Three lower bounds compared for a quadratic-plus-quartic potential in three dimensions

(a) A particle in three dimensions has H = −∇² + V with V = 4r⁴ − 9r² (ħ²/2m = 1). E₀ is its lowest energy. Bound E₀ by a solvable potential, by a factorization and by Temple's inequality.
(b) As in (a), with V = 9r⁴ − 9r².

Bounds are rounded outwards (lower ones down, upper ones up), and energy variances are rounded up. Gaps, percentages and ratios of misses come from the rounded numbers as printed.

(a) The ground state has no node, so work among radial states. Here ∇²ψ = ψ″ + 2ψ′/r, with weight r².

The harmonic potential V₀ = r² has levels eₙ = 4n + 3. Since
  V − V₀ + 25/4 = 4r⁴ − 10r² + 25/4 = 4(r² − 5/4)² ≥ 0
min–max gives E₀ ≥ 3 − 25/4 = −13/4.

For real W(r), integrating ‖ψ′ + Wψ‖² by parts gives H = A†A + U, with A = d/dr + W and U = V + div W − W², where div W = W′ + 2W/r (it is enough to treat ψ that vanish near r = 0). As A†A ≥ 0, E₀ ≥ inf U, and a number lies under U if the difference can be written with no negative term. With W = kr² + br + a/r, U = (4 − k²)r⁴ − 2bkr³ − (b² + 9)r² + (4k − 2ak)r + 3b − 2ab + (a − a²)/r², and inf U is largest near a = 0.0245, b = −0.952 and k = 2.00. For W = 2r² − r + 1/(30r),
  div W = 8r − 3 + 1/(30r²) and W² = 4r⁴ − 4r³ + r² + 2r/15 − 1/15 + 1/(900r²)
  U = 4r³ − 10r² + 118r/15 − 44/15 + 29/(900r²)
  r²(U + 21/20) = 4r⁵ − 10r⁴ + 118r³/15 − 113r²/60 + 29/900 = (r − 1/4)²[(r − 21/20)²(4r + 4/45) + (14/45)(r − 39/40)²] + (1/32)(r − 7/15)² + 31/38400 ≥ 0
so E₀ ≥ −21/20 = −1.05.

Let E₁ be the next level in this sector. The harmonic potential V₀ = 4r² has levels eₙ = 2(4n + 3). Since
  V − V₀ + 53/5 = 4r⁴ − 13r² + 53/5 = 4(r² − 13/8)² + 3/80 ≥ 0
min–max gives E₁ ≥ 14 − 53/5 = 17/5. If E₁ ≥ ρ, then (H − E₀)(H − ρ) ≥ 0, so a state of mean energy η < ρ and variance σ² gives Temple's bounds η − σ²/(ρ − η) ≤ E₀ ≤ η.

For ψ = (1 + 2r²)φ with φ = e^(−3r²/2), (H + 1)ψ = (8r⁶ − 32r⁴ + 26r² − 2)φ. Averaging over the normalized φ², ⟨rⁿ⁺²⟩/⟨rⁿ⟩ = (n + 3)/6, so ⟨r²⟩ = 1/2, ⟨r⁴⟩ = 5/12, ⟨r⁶⟩ = 35/72, ⟨r⁸⟩ = 35/48, ⟨r¹⁰⟩ = 385/288 and ⟨r¹²⟩ = 5005/1728. Then
  ‖ψ‖² = ⟨4r⁴ + 4r² + 1⟩ = 5/3 + 2 + 1 = 14/3
  (ψ, (H + 1)ψ) = ⟨16r⁸ − 56r⁶ + 20r⁴ + 22r² − 2⟩ = 35/3 − 245/9 + 25/3 + 11 − 2 = 16/9
  ‖(H + 1)ψ‖² = ⟨64r¹² − 512r¹⁰ + 1440r⁸ − 1696r⁶ + 804r⁴ − 104r² + 4⟩ = 5005/27 − 6160/9 + 1050 − 7420/9 + 335 − 52 + 4 = 364/27
so η = −1 + (16/9)/(14/3) = −13/21 and σ² = (364/27)/(14/3) − (8/21)² = 1210/441. Thus E₀ ≥ −13/21 − (1210/441)/(17/5 + 13/21) = −824/633 > −1.31.

So −1.05 ≤ E₀ ≤ −0.61, a gap of 10% of the zero-point energy (4.25). Numerically (uncertified) E₀ ≈ −0.810. On the same scale the lower bounds −3.25, −1.05 and −1.31 miss it by 57%, 5.6% and 12%, and the upper by 4.7%. Here the factorization comes 0.5/0.24 ≈ 2.1 times closer than Temple's inequality.

(b) The harmonic potential V₀ = 4r² has levels eₙ = 2(4n + 3). Since
  V − V₀ + 169/36 = 9r⁴ − 13r² + 169/36 = 9(r² − 13/18)² ≥ 0
min–max gives E₀ ≥ 6 − 169/36 = 47/36.

With W = kr² + br + a, U = (9 − k²)r⁴ − 2bkr³ − (2ak + b² + 9)r² + (4k − 2ab)r + 3b − a² + 2a/r, and inf U is largest near a = 0.388, b = −0.594 and k = 2.94. For W = 3r² − 2r/3 + 5/12,
  div W = 12r − 2 + 5/(6r) and W² = 9r⁴ − 4r³ + 53r²/18 − 5r/9 + 25/144
  U = 4r³ − 215r²/18 + 113r/9 − 313/144 + 5/(6r)
  r(U − 13/4) = 4r⁴ − 215r³/18 + 113r²/9 − 781r/144 + 5/6 = 4(r² − 215r/144 + 9/20)² + (175/6912)(r − 24/25)² + 1387r²/103680 ≥ 0
so E₀ ≥ 13/4 = 3.25.

The harmonic potential V₀ = 9r² has levels eₙ = 3(4n + 3). Since
  V − V₀ + 9 = 9r⁴ − 18r² + 9 = 9(r² − 1)² ≥ 0
min–max gives E₁ ≥ 21 − 9 = 12.

For ψ = (1 + 2r²)φ with φ = e^(−9r²/4), (H − 3)ψ = (18r⁶ − 99r⁴/2 + 111r²/4 − 3/2)φ. Averaging over the normalized φ², ⟨rⁿ⁺²⟩/⟨rⁿ⟩ = (n + 3)/9, so ⟨r²⟩ = 1/3, ⟨r⁴⟩ = 5/27, ⟨r⁶⟩ = 35/243, ⟨r⁸⟩ = 35/243, ⟨r¹⁰⟩ = 385/2187 and ⟨r¹²⟩ = 5005/19683. Then
  ‖ψ‖² = ⟨4r⁴ + 4r² + 1⟩ = 20/27 + 4/3 + 1 = 83/27
  (ψ, (H − 3)ψ) = ⟨36r⁸ − 81r⁶ + 6r⁴ + 99r²/4 − 3/2⟩ = 140/27 − 35/3 + 10/9 + 33/4 − 3/2 = 149/108
  ‖(H − 3)ψ‖² = ⟨324r¹² − 1782r¹⁰ + 13797r⁸/4 − 11205r⁶/4 + 14697r⁴/16 − 333r²/4 + 9/4⟩ = 20020/243 − 8470/27 + 17885/36 − 14525/36 + 8165/48 − 111/4 + 9/4 = 25741/3888
so η = 3 + (149/108)/(83/27) = 1145/332 and σ² = (25741/3888)/(83/27) − (149/332)² < 1.96. Thus E₀ ≥ 1145/332 − 1.96/(12 − 1145/332) > 3.219.

So 3.250 ≤ E₀ ≤ 3.449, a gap of 3.5% of the zero-point energy (5.61). Numerically (uncertified) E₀ ≈ 3.3590. On the same scale the lower bounds 1.305, 3.250 and 3.219 miss it by 37%, 1.9% and 2.5%, and the upper by 1.6%. Here the factorization comes 0.14/0.109 ≈ 1.3 times closer than Temple's inequality.